Bounds on the spread of a 2πu hole in carbon disulfide

Carbon disulfide, CS₂, is linear, in the order S–C–S along z. It has S–C = 1.56 Å. Ĥ is the Coulomb Hamiltonian of 12 electrons (26 more are frozen) in 10 orbitals: 6σg² 5σu² 2πu⁴ 2πg⁴ of Hartree–Fock (RHF) in cc-pVDZ, and the span of their 4 most occupied MP2 natural virtuals. Its rounded integrals define a finite-basis problem, not the continuum one. Energies are in eV, with totals counted from E(RHF) = −832.926 Eh. The Fock levels are 6σg −18.44 (83% on S), 5σu −15.78 (77% on S), 2πu −14.27 (57% on S), 2πg −10.11 (100% on S), 3πu 2.79 (55% on C), 7σg 9.43 (65% on S) and 6σu 12.53 (60% on S). Percentages are uncertified weights of orbitals on sets of like atoms and, below, of vectors in excitations i → a of the RHF determinant (only the largest are listed).

ψ is the lowest of 1844 ¹Ag states (in D₂h). An electron is suddenly removed from 2πu. Bound the probability F(t) that the ion is left less than t above ψ, from k Lanczos steps on the normalized hole state. Their diagonal and off-diagonal elements a_k and b_k are fixed by its first 2k energy moments (ψ comes from an untimed, verified diagonalization). Bounds are rounded outwards. Widths are taken from the printed bounds; other table entries, intermediate steps and diagnostics use unrounded values.

The 2πu spin orbital has occupation 0.9842, and its hole spreads over 3480 ²B₃u states with mean a₁ = 14.451, against Koopmans' 14.26. The variance, b₁² = 4.075², is 35% 2πg² → 3πu, 20% 2πu² → 3πu and 15% 5σu 2πu → 6σu. By Cantelli, F(6) ≤ 4.075²/(4.075² + 8.451²) ≈ 0.189 and F(30) ≥ 15.549²/(4.075² + 15.549²) ≈ 0.935.

With a₂ = 28.972 and b₂ = 11.033, the orthonormal polynomials at t = 18 are p₁ = 3.549/4.075 = 0.8709 and p₂ = (−10.972×0.8709 − 4.075)/11.033 = −1.2354. So a line at 18 can hold at most 1/(1 + 0.8709² + 1.2354²) ≈ 0.305. It does so when the Lanczos matrix is extended to 3×3 with the diagonal element 18 − 11.033×0.8709/(−1.2354) ≈ 25.8, which gives the rounded weights 0.6796 at 12.3, 0.3044 at 18 and 0.0160 at 38.9. By the Chebyshev–Markov–Stieltjes inequalities, its weight below t, without and with that line, encloses the true one: F(18) is in [0.679, 0.985]. No gap is needed.

The chain goes on with (a, b) = (38.3, 15.5), (50.7, 17.6), …, and 32 steps take 300 ms. The table bounds F(t), and its last row the most that any cell of a fine partition of the energy axis can hold:
t | k = 1 | k = 2 | k = 4 | k = 8 | k = 16 | k = 32
6 | [0, 0.189] | [0, 0.049] | [0, 0.005] | [0, 0.001] | [0, 0.001] | [0, 0.001]
10 | [0, 0.457] | [0, 0.224] | [0, 0.054] | [0, 0.002] | [0, 0.001] | [0, 0.001]
12 | [0, 0.735] | [0, 0.599] | [0, 0.427] | [0, 0.064] | [0, 0.002] | [0, 0.001]
14 | [0, 0.989] | [0.022, 0.967] | [0.308, 0.894] | [0.721, 0.791] | [0.755, 0.767] | [0.757, 0.758]
16 | [0.126, 1] | [0.426, 0.979] | [0.659, 0.926] | [0.758, 0.820] | [0.771, 0.796] | [0.784, 0.788]
18 | [0.431, 1] | [0.679, 0.985] | [0.754, 0.960] | [0.767, 0.938] | [0.784, 0.854] | [0.788, 0.790]
22 | [0.774, 1] | [0.845, 0.993] | [0.858, 0.990] | [0.927, 0.979] | [0.955, 0.967] | [0.958, 0.961]
30 | [0.935, 1] | [0.935, 1] | [0.965, 0.997] | [0.972, 0.993] | [0.979, 0.989] | [0.983, 0.987]
any one line | ≤ 1 | ≤ 0.96 | ≤ 0.86 | ≤ 0.78 | ≤ 0.76 | ≤ 0.76

Diagonalization (uncertified) finds the main lines 0.76 at 12.65 (69% 2πu hole), 0.027 at 14.93 (85% 2πg² → 3πu), 0.17 at 18.68 (60% 2πg² → 3πu) and 0.012 at 27.02 (68% 5σu 2πg → 7σg). By k = 32, at least 24% of the 2πu hole is provably outside its strongest line.

For each hole, the same bounds on F at a window's two ends bound the weight in it:
hole | occupation | a₁ | b₁ | k | heaviest Ritz line | window | weight in it
6σg | 0.990 | 18.72 | 3.90 | 32 | 0.762 at 16.90 | 15 to 19 | [0.761, 0.763]
5σu | 0.986 | 16.08 | 4.28 | 32 | 0.911 at 14.86 | 13 to 17 | [0.911, 0.912]
2πu | 0.984 | 14.45 | 4.07 | 32 | 0.757 at 12.65 | 11 to 15 | [0.782, 0.785]
2πg | 0.978 | 10.50 | 3.57 | 32 | 0.948 at 9.71 | 8 to 12 | [0.947, 0.949]